Building the Kantorovich potential of five electrons on 11 sites of a triangular lattice

A finite lattice model has five electrons, at most one per site. Along two unit vectors at 60°, the sites are A (2,0), B (3,0), C (4,0), D (1,1), E (2,1), F (3,1), G (0,2), H (1,2), J (2,2), K (3,2), L (0,3):

    A B C
   D E F
  G H J K
   L

The screened pair energy 100 exp(−r/5)/r is rounded to w = 82, 41, 34, 22, 18, 14, 13 at squared distances r² = 1, 3, 4, 7, 9, 12, 13. The mean occupations are ρ = A 0.2, B 0.4, C 0.2, D 0.2, E 0.6, F 0.8, G 0.2, H 0.6, J 0.8, K 0.8, L 0.2. A plan is a mixture of configurations (lists of occupied sites) with these means, and V is the least mean repulsion of any plan. No quantum state with these occupations has less.

The pair energies are
   B  C  D  E  F  G  H  J  K  L
A 82 34 82 82 41 34 41 34 22 22
B    82 41 82 82 22 34 41 34 18
C       22 41 82 14 22 34 41 13
D          82 34 82 82 41 22 41
E             82 41 82 82 41 34
F                22 41 82 82 22
G                   82 34 18 82
H                      82 34 82
J                         82 41
K                            22

Given any potential u on the sites, call a configuration's repulsion minus its sum of u its net energy. If c is the lowest of the 462 net energies, averaging gives V ≥ c + Σ u_i ρ_i. Start from the potential of ρ less the one unit of charge nearest the site (its own first), rounded: u = A 153, B 195, C 147, D 172, E 269, F 262, G 119, H 217, J 266, K 198, L 111. The lowest is CEGJK, with c = 428 − 147 − 269 − 119 − 266 − 198 = −571, so V ≥ −571 + 1090.8 = 519.8.

If every lowest configuration has at most k electrons in a set S, but ρ(S) > k, raising u on S by δ gains δ(ρ(S) − k), until a fuller configuration ties. Each step scans many sets for an S with a large gain. It lists the configurations that are lowest, then one that ties with them soonest and its present net energy.
1. S = EFHJ has ρ = 2.8 but gets 2 from CEGJK. CEHJK has 3 there, at 541 − 147 − 269 − 217 − 266 − 198 = −556, so δ = 15. Now u = (153, 195, 147, 172, 284, 277, 119, 232, 281, 198, 111), c = −601, V ≥ 531.8.
2. S = DEFL has ρ = 1.8 but gets 1 from CEGJK, CEHJK. BDFHJ has 2 there, at 560 − 195 − 172 − 277 − 232 − 281 = −597, so δ = 4. Now u = (153, 195, 147, 176, 288, 281, 119, 232, 281, 198, 115), c = −605, V ≥ 535.
3. S = BCFK has ρ = 2.2 but gets 2 from BDFHJ, BDFJL, CEGJK, CEHJK. BEFHK has 3 there, at 594 − 195 − 288 − 281 − 232 − 198 = −600, so δ = 5. Now u = (153, 200, 152, 176, 288, 286, 119, 232, 281, 203, 115), c = −615, V ≥ 536.
4. S = EFJKL has ρ = 3.2 but gets at most 3 from BDFHJ, BDFJL, BEFHK, CEGJK, CEHJK. EFGJK has 4 there, at 566 − 288 − 286 − 119 − 281 − 203 = −611, so δ = 4. Now u = (153, 200, 152, 176, 292, 290, 119, 232, 285, 207, 119), c = −627, V ≥ 536.8.
5. S = A has ρ = 0.2 but gets none from BDFJL, BEFHK, CEGJK, CEHJK, EFGJK. AEFHK has 1 there, at 548 − 153 − 292 − 290 − 232 − 207 = −626, so δ = 1. Now u = (154, 200, 152, 176, 292, 290, 119, 232, 285, 207, 119), c = −627, V ≥ 537.

The lowest configurations can now be mixed into ρ, and such a plan attains the bound:
probability | configuration | repulsion | sum of u
0.2 | AFHJK | 41 + 41 + 34 + 22 + 41 + 82 + 82 + 82 + 34 + 82 = 541 | 1168
0.2 | BDFJL | 41 + 82 + 41 + 18 + 34 + 41 + 41 + 82 + 22 + 41 = 443 | 1070
0.2 | BEFHK | 82 + 82 + 34 + 34 + 82 + 82 + 41 + 41 + 82 + 34 = 594 | 1221
0.2 | CEHJK | 41 + 22 + 34 + 41 + 82 + 82 + 41 + 82 + 34 + 82 = 541 | 1168
0.2 | EFGJK | 82 + 41 + 82 + 41 + 22 + 82 + 82 + 34 + 18 + 82 = 566 | 1193
Hence V = 0.2·541 + 0.2·443 + 0.2·594 + 0.2·541 + 0.2·566 = 537, which is 90.72 below the mean field, Σ_{i<j} w_ij ρ_i ρ_j = 627.72. Relative to that 90.72, the gap was 19% initially, 5.7% after step 1, 1.1% after step 3 and 0.22% after step 4.